24 + 10 unequal charges on the sphere S² with the Coulomb repulsion 1/r

34 classical particles lie on the unit sphere in ℝ³: 24 of kind A with charge q = 1 and 10 of kind B with charge q = 6. A pair at chord distance r has the energy qq′ times 1/r. Enclose the lowest total energy E₀.

Bounds are rounded outwards (lower ones down, upper ones up). Unless stated otherwise, gaps come from the printed bounds, and shares of the gap are rounded so that they add up.

With t = x·y = 1 − r²/2, two unit charges have f(t) = 1/(2 − 2t)^(1/2). The zonal polynomials of S² are P₁ = t, P₂ = (3t² − 1)/2, P₃ = (5t³ − 3t)/2, P₄ = (35t⁴ − 30t² + 3)/8, … By the addition theorem, Σ_ij z_i z_j P_k(t_ij) ≥ 0 for any weights z.

First take z = q. Then any h = Σ c_k P_k ≤ f with c₁, c₂, … ≥ 0 gives E₀ ≥ [7056c₀ − 384h(1)]/2, as Σq = 84 and Σq² = 384. That is the Delsarte–Yudin problem for M = 147/8 ≈ 18.375 equal particles. If their low multipoles vanished, a particle's partners would have Σ t^j = M⟨t^j⟩ − 1, with the uniform average ⟨t^j⟩, that is −1, 5.125, −1, 2.675, −1, 1.625, … The best h of degree m touches f at the nodes t of their Gauss or Radau rule, with weights w, and proves 192 Σ w f. The table uses the unrounded t and w.
m | t (w) | f(t) | lower bound
1 | −0.058 (17.38) | 0.6876 | 2293
2 | −1 (4.29), 0.252 (13.08) | 0.5000, 0.8175 | 2465
3 | −0.610 (8.49), 0.471 (8.88) | 0.5573, 0.9719 | 2566.0
4 | −1 (1.84), −0.356 (8.59), 0.562 (6.94) | 0.5000, 0.6073, 1.068 | 2602.4
5 | −0.807 (4.39), −0.129 (7.32), 0.616 (5.66) | 0.5261, 0.6655, 1.141 | 2618.9
6 | −1 (0.81), −0.687 (4.66), −0.051 (6.58), 0.628 (5.32) | 0.5000, 0.5444, 0.6899, 1.160 | 2621.8

A single h touches f at the same t for all pairs, whatever their charges. Instead give pairs of the kinds a and b their own h_ab = c_ab + Σ G_k[a, b] P_k ≤ f. If the matrices G_k are positive semidefinite, each multipole term T_k = ½ Σ_ij q_i q_j G_k[a_i, a_j] P_k(t_ij) is nonnegative, and E is a constant plus Σ_pairs qq′(f − h_ab) + Σ T_k. A certificate of degree 4, checked in interval arithmetic, is
h_AA = 0.85093 + 0.6431 P₁ + 0.4339 P₂ + 0.2851 P₃ + 0.1433 P₄
h_AB = 0.8489 + 0.5873 P₁ + 0.3583 P₂ + 0.1909 P₃ + 0.0709 P₄
h_BB = 0.83559 + 0.5364 P₁ + 0.2959 P₂ + 0.1304 P₃ + 0.0353 P₄
The G_k pass an exact positivity test, with determinants 3.8×10⁻⁵, 1.2×10⁻⁵, 0.00073, 3.2×10⁻⁵. The constant is qq′c_ab for each pair, less ½q² Σ_k G_k[a, a] for each particle:
E₀ ≥ 276 × 0.85093 + 1440 × 0.8489 + 1620 × 0.83559 − 12 × 1.5054 − 180 × 0.998 = 2613.22368.

Semidefinite programs give the best certificates. The middle columns are the dual optimum's nearest shell with at least 0.05 partners, as t (partners), and are uncertified.
degree | A around A | A around B | B around B | lower bound | seconds
1 | 0.03 (23) | −0.031 (24) | −0.096 (9) | 2295 | 0.06
2 | 0.372 (18.58) | 0.288 (17.45) | 0.194 (6.93) | 2468 | 0.08
4 | 0.726 (12.08) | 0.607 (7.74) | 0.466 (4.3) | 2613.3 | 0.2
7 | 0.87 (5.18) | 0.703 (6.14) | 0.484 (3.74) | 2649.80 | 0.3
10 | 0.895 (2.2) | 0.742 (6.77) | 0.496 (2.32) | 2656.26 | 0.3
16 | 0.895 (1.72) | 0.753 (6.7) | 0.509 (1.64) | 2657.434 | 0.7
24 | 0.895 (1.72) | 0.753 (6.69) | 0.505 (1.68) | 2657.443 | 1.1

The best of 800 numerical descents (point group C1) has its nearest pairs in these ranges (up to four in a row).
pairs | t (partners) | energy of all such pairs
A around A | 0.92 to 0.86 (2.25), 0.7 to −0.3 (13.67), −0.39 to −0.41 (0.25), −0.49 to −1 (6.83) | 241.762
A around B | 0.78 to 0.67 (5.8), 0.59 to 0.35 (3.1), 0.28 (0.1), 0.14 to −0.62 (11.1) | 1226.294
B around B | 0.57 to 0.45 (2), 0.27 to 0.16 (2.4), 0.02 (0.2), −0.07 (0.2) | 1190.369
So 2657.443 ≤ E₀ ≤ 2658.425. Relative to the correlation energy (the 677.6 saved over random positions), the gap is 5.4% with a single h of degree 6, and with matrices 54% at degree 1, 28% at 2, 6.7% at 4, 1.3% at 7, 0.32% at 10, 0.15% at 16 and 0.14% at 24.

From unrounded values, the last gap comes from f − h on AB pairs (16%), T₇ (11%), f − h on BB pairs (10%), T₁ (10%) and other terms, each no larger (53% in all). In the degree-24 certificate, the top eigenvectors of G₁, G₂, …, times the charges, weight a B 5.12, 4.35, 3.48, 2.55, 1.61, 0.71, −0.1, −0.79 times as much as an A, against the charge ratio 6.